A particle in a polyiamond of 46 triangles

·· ▲A ·· ▲B ·· ▲C ·· ·· ·· ·· ·· ·· ··
·· ▼D ▲E ▼F ▲G ▼H ▲I ▼J ·· ·· ·· ·· ··
·· ▲K ▼L ▲M ▼N ▲O ▼P ▲Q ▼R ▲S ▼T ▲U ▼V
▲W ▼X ▲Y ▼Z ▲a ▼b ▲c ▼d ▲e ▼f ▲g ▼h ··
·· ·· ▼i ▲j ▼k ▲l ▼m ▲n ·· ·· ·· ·· ··
·· ▼o ▲p ▼q ▲r ▼s ▲t ·· ·· ·· ·· ·· ··

These equilateral triangles of side 1 are joined along their common edges. Bound the lowest eigenvalue λ₁ of the continuum −∇² with hard walls. Which corners limit the accuracy?

Bounds are rounded outwards (lower ones down, upper ones up), and the tabulated levels μ are rounded down. Gaps come from the printed bounds.

The area is 23√3/2, so Faber–Krahn gives λ₁ ≥ 0.9121. Along the three lattice directions, chord lengths ℓ are at most (6, 6, 5) in a; (6, 5, 5) in O and b; (6, 6, 4) in L, M and Z. Each chord costs at least π²/ℓ², |∇ψ|² is 2/3 of the three squared derivatives' sum, and no triangle, listed or not, has a smaller Σ1/ℓ² than the first, so λ₁ ≥ (2π²/3)(1/36 + 1/36 + 1/25) ≥ 0.6287.

Crouzeix–Raviart functions are linear on each triangle and match only at edge midpoints. Their lowest level μ obeys μu = 16u − 4s, where s sums u over the other edges of an edge's two triangles. By Collatz–Wielandt, the largest s/u for any positive u on the 55 inner edges bounds μ from below:

edge | u | s | s/u ≤
AD | 7 | 25 | 3.572
BF | 25 | 40 + 52 = 92 | 3.680
CH | 26 | 53 + 44 = 97 | 3.731
DE | 25 | 7 + 40 + 46 = 93 | 3.720
EF | 40 | 25 + 25 + 46 + 52 = 148 | 3.700
EL | 46 | 25 + 40 + 37 + 66 = 168 | 3.653
FG | 52 | 25 + 40 + 53 + 74 = 192 | 3.693
GH | 53 | 26 + 52 + 74 + 44 = 196 | 3.699
GN | 74 | 52 + 53 + 83 + 88 = 276 | 3.730
HI | 44 | 26 + 53 + 27 + 56 = 162 | 3.682
IJ | 27 | 44 + 56 = 100 | 3.704
IP | 56 | 44 + 27 + 79 + 59 = 209 | 3.733
KL | 37 | 46 + 26 + 66 = 138 | 3.730
KX | 26 | 37 + 18 + 40 = 95 | 3.654
LM | 66 | 46 + 37 + 83 + 80 = 246 | 3.728
MN | 83 | 74 + 66 + 80 + 88 = 308 | 3.711
MZ | 80 | 66 + 83 + 65 + 84 = 298 | 3.725
NO | 88 | 74 + 83 + 79 + 91 = 327 | 3.716
OP | 79 | 56 + 88 + 91 + 59 = 294 | 3.722
Ob | 91 | 88 + 79 + 90 + 82 = 339 | 3.726
PQ | 59 | 56 + 79 + 34 + 51 = 220 | 3.729
QR | 34 | 59 + 51 + 16 = 126 | 3.706
Qd | 51 | 59 + 34 + 62 + 35 = 190 | 3.726
RS | 16 | 34 + 10 + 14 = 58 | 3.625
ST | 10 | 16 + 14 + 5 = 35 | 3.500
Sf | 14 | 16 + 10 + 16 + 10 = 52 | 3.715
TU | 5 | 10 + 3 + 4 = 17 | 3.400
UV | 3 | 5 + 4 = 9 | 3.000
Uh | 4 | 5 + 3 + 4 = 12 | 3.000
WX | 18 | 26 + 40 = 66 | 3.667
XY | 40 | 26 + 18 + 65 + 38 = 147 | 3.675
YZ | 65 | 80 + 40 + 38 + 84 = 242 | 3.724
Yi | 38 | 40 + 65 + 35 = 140 | 3.685
Za | 84 | 80 + 65 + 90 + 78 = 313 | 3.727
ab | 90 | 91 + 84 + 78 + 82 = 335 | 3.723
ak | 78 | 84 + 90 + 56 + 61 = 291 | 3.731
bc | 82 | 91 + 90 + 62 + 61 = 304 | 3.708
cd | 62 | 51 + 82 + 61 + 35 = 229 | 3.694
cm | 61 | 82 + 62 + 52 + 31 = 227 | 3.722
de | 35 | 51 + 62 + 16 = 129 | 3.686
ef | 16 | 14 + 35 + 10 = 59 | 3.688
fg | 10 | 14 + 16 + 4 = 34 | 3.400
gh | 4 | 4 + 10 = 14 | 3.500
ij | 35 | 38 + 56 + 35 = 129 | 3.686
jk | 56 | 78 + 35 + 35 + 61 = 209 | 3.733
jq | 35 | 35 + 56 + 17 + 20 = 128 | 3.658
kl | 61 | 78 + 56 + 52 + 41 = 227 | 3.722
lm | 52 | 61 + 61 + 41 + 31 = 194 | 3.731
ls | 41 | 61 + 52 + 21 + 17 = 151 | 3.683
mn | 31 | 61 + 52 = 113 | 3.646
op | 5 | 17 | 3.400
pq | 17 | 35 + 5 + 20 = 60 | 3.530
qr | 20 | 35 + 17 + 21 = 73 | 3.650
rs | 21 | 41 + 20 + 17 = 78 | 3.715
st | 17 | 41 + 21 = 62 | 3.648

So μ ≥ 16 − 4×209/56 = 15/14, from IP and jk. Liu's bound 1/λ₁ ≤ 1/μ + (0.1893h)² allows for what such functions miss on triangles of side h. With h = 1 it gives λ₁ ≥ 1.031. From above, take a continuous piecewise linear ψ with these values on the lattice with h = 1/2, where dots lie on the wall:

         ·       ·       ·
       ·   ·   ·   ·   ·   ·
     ·   0   ·   2   ·   2   ·   ·   ·
       ·   2   5   7   7   5   2   ·
         ·   6  10  12  11   7   ·   ·   ·   ·   ·   ·   ·
       ·   6  11  15  15  13   8   4   2   1   0   0   ·
     ·   5  10  15  17  16  12   7   4   2   1   0   ·
   ·   2   7  12  16  16  13   8   4   2   1   0   ·
 ·   ·   ·   7  12  14  13   8   ·   ·   ·   ·   ·
           ·   6  10  10   7   3   ·
     ·   ·   ·   5   7   5   ·   ·   ·
       ·   0   2   3   3   2   ·
         ·   ·   ·   ·   ·   ·   ·

With Σψ² = 4588 and Σψψ′ = 12501 over neighbouring pairs, λ₁ ≤ 32(13764 − 12501)/(13764 + 12501) ≤ 1.539. On finer meshes, the same two methods give:

h | edges | μ | lower | upper | gap/upper | time
1/2 | 248 | 1.295 | 1.280 | 1.525 | 16% | 10 ms
1/4 | 1048 | 1.3557 | 1.351 | 1.446 | 6.6% | 30 ms
1/8 | 4304 | 1.3801 | 1.379 | 1.417 | 2.7% | 90 ms
1/16 | 17440 | 1.390 | 1.389 | 1.406 | 1.2% | 0.9 s (also bounding λ₂ to λ₅)

The finest mesh also proves λ₂ ≥ ρ = 3.2. For a normalized trial state u of energy Λ < ρ and a field σ with div σ = −Λu, let η² = ∫|σ − ∇u|². Lehmann–Goerisch gives 1/λ₁ ≤ 1/Λ + ρη²/(Λ²(ρ − Λ)).

degree | triangles | η² | lower | upper Λ | gap/upper | time
2 | 184 | 0.029 | 1.367 | 1.418 | 3.6% | 10 ms
4 | 184 | 0.0076 | 1.388 | 1.4023 | 1.0% | 20 ms
2 | 364, graded | 0.0038 | 1.3941 | 1.4009 | 0.49% | 20 ms
4 | 544, graded | 3.52×10⁻⁵ | 1.397496 | 1.3975592 | 0.0045% | 80 ms

At a corner of angle θ, ψ grows as r to the power 180°/θ. With degree 4 and no grading, the small triangles that touch singular corners hold these shares of η²:

corner shared by | angle | exponent | share
cdemn | 300° | 3/5 | 26.9%
IJPQR | 300° | 3/5 | 22.9%
BCFGH | 300° | 3/5 | 16.8%
lmnst | 300° | 3/5 | 14.8%
ijopq | 300° | 3/5 | 6.6%
ABDEF | 300° | 3/5 | 5.4%
DEKL | 240° | 3/4 | 2.4%
WXYi | 240° | 3/4 | 2.4%
the other four together | – | – | 1.4%

The rest of the mesh holds 0.4%.